A spin glass with unequal bonds on the checkerboard lattice, repeating every 18 sites

The infinite checkerboard lattice consists of the integer points (x, y) with x + y odd, with metric R² = x² + y². Only symmetries that also keep the grid of points with x and y both even count. Spins σ = ±1 have H = −Σ J σσ′, with bonds on the pairs at R² = 2 and those at 4 with a grid point at their midpoint. The couplings have periods (6,0) and (0,6). A cell's sites are a (1,0), b (3,0), c (5,0), d (0,1), e (2,1), f (4,1), g (1,2), h (3,2), i (5,2), j (0,3), k (2,3), l (4,3), m (1,4), n (3,4), o (5,4), p (0,5), q (2,5), r (4,5). Two letters name a bond, which may cross into the next cell. Unless listed, J = 1.

Sample 1: J = −1 on ab, ac, bc, bf, br, cf, cr, dg, di, eg, ek, fi, fr, il, jp, lo; J = −2 on fl; J = 2 on ae, be, bq, eq, gh, hi, hl, mp, mq; J = −3 on hk, km; J = 3 on aq, gj, gk, ij, kn, lr, mn, or.
Sample 2: J = −1 on ac, br, cp, gk, hk, jo, kn, kq, mp, mq, no; J = −2 on ap, dj, dp, eh, fh, fi, km; J = 2 on be, bq, or; J = −3 on fl, op; J = 3 on ab, ae, dg, di, gh, jm, lo, lr, mn.
Sample 3: J = −1 on cr, gj, jo, mo, mp, nr; J = −2 on ab, gh, ij; J = 2 on ac, ap, bq, di, eq, fl, gi, hl, jm, kn, or; J = −3 on ad, bc, bf, dj, eg, no; J = 3 on cd, dp, fr, hk, il, kq, ln, lr, mn.
Sample 4: J = −1 on di, fl, or; J = −2 on aq, nr; J = 2 on ad, ae, bq, cp, eg, fr, gh, ij, lr; J = −3 on dj, kn; J = 3 on ab, ac, cd, cf, cr, eh, eq, fi.

Bound each sample's ground-state energy per cell, E₀, over all configurations of the infinite lattice.

Per cell, E = −S + 2W, where S is the sum of the strengths |J|, and W is that sum over the broken (positive) terms. A loop with a negative product of J is frustrated: it must break a bond. If such loops are weighted so that those through each term add to at most its strength, their total weight is at most W. Those tried here repeat no letter, and loops must close in the infinite lattice.

Sample 1 has S = 84. Its shortest candidates have 3 terms (abe, abq, acd, acp, bcf, bcr, bfr, cfr, dgj, dij, egh, fhi, fhl, fil, ghk, hil, jmp, jop, kmn, kmq, lno, lor), and the best weights give W ≥ 14. Breaking ab, ac, bc, dj, fh, fr, gh, il, jp, km, lo in every cell would pay for these, but gives bqnr no break. Allowing up to 4, 5, 6 terms (42, 74, 232 candidates) gives 16, 33/2, 17.
The certificate puts weight 2 on kmn; 1 on abe, acd, bcf, dgj, egh, fhl, ghk, hil, jmp, kmq, lor, bqnr, cpmor, difrop, hijonk. So E₀ ≥ −84 + 2·17 = −50.
Setting σ = +1 only on c, f, g, j, k, and reversing all spins with each step of (6,0), breaks ab, ac, br, cf, dj, fh, gh, il, jm, kn, kq, lo, mo, op, so W = 17 and E₀ = −50. The shortest loops proved 82% of W. A ground state can break terms with spare strength only at zero density, and here these are ae, ap, aq, be, bq, ek, eq, fl, gi, gj, gk, hk, ij, ln, lr, mn, mq.

Sample 2 has S = 86. Its shortest candidates have 3 terms (acd, acp, bcr, bfr, dgj, dij, egh, egk, jmo, jmp, kmq, lno, mnq, nor), and the best weights give W ≥ 9. Breaking ac, br, eg, gj, ij, jo, jp, mq, no in every cell would pay for these, but gives cdif no break. Allowing up to 4, 5, 6 terms (32, 66, 214 candidates) gives 10, 12, 13.
The certificate puts weight 1 on acp, bcr, dgj, dij, egh, jmp, jmo, kmq, lno, cdif, adghe, aekgdp, difrop. So E₀ ≥ −86 + 2·13 = −60.
Setting σ = −1 only on a, b, c, e, f, k, p, and reversing all spins with each step of (0,6), breaks ac, ad, br, cd, dj, dp, eg, jo, jp, mq, no, so W = 13 and E₀ = −60. The shortest loops proved 69% of W.

Sample 3 has S = 98. Its shortest candidates have 3 terms (abe, abq, acd, adp, bfr, cfr, egk, ghk, jmp, jop, lno, lnr), and the best weights give W ≥ 11. Breaking ad, ae, aq, br, cf, gk, jp, lo, nr in every cell would pay for these, but gives behf no break. Allowing up to 4, 5, 6 terms (29, 67, 217 candidates) gives 13, 29/2, 15.
The certificate puts weight 2 on acd; 1 on adp, abq, bfr, cfr, egk, jop, lnr, lno, lnor, aeqmp, beghf, bflheq, hknorl. So E₀ ≥ −98 + 2·15 = −68.
Setting σ = +1 only on b, d, g, p, and reversing all spins with each step of (6,0), breaks ac, ap, be, bq, br, cr, gk, jp, no, nr, so W = 15 and E₀ = −68. The shortest loops proved 73% of W.

Sample 4 has S = 85. Its shortest candidates have 3 terms (abq, aeq, dgi, dgj, fhl, fil, kmn, knq, lnr, lor), and the best weights give W ≥ 8. Breaking aq, dg, fl, km, kq, ln, lo in every cell would pay for these, but gives bqnr no break. Allowing up to 4, 5 terms (25, 61 candidates) gives 10, 12.
The certificate puts weight 2 on aeq, cdjif; 1 on dgj, fhl, knq, kmn, lnr, cpor, cdif, lonr. So E₀ ≥ −85 + 2·12 = −61.
Setting σ = +1 only on n breaks aq, di, dj, fl, ln, mn, no, nq, or, so W = 12 and E₀ = −61. The shortest loops proved 67% of W.

All this took 0.4 s, with the cell's loops already listed.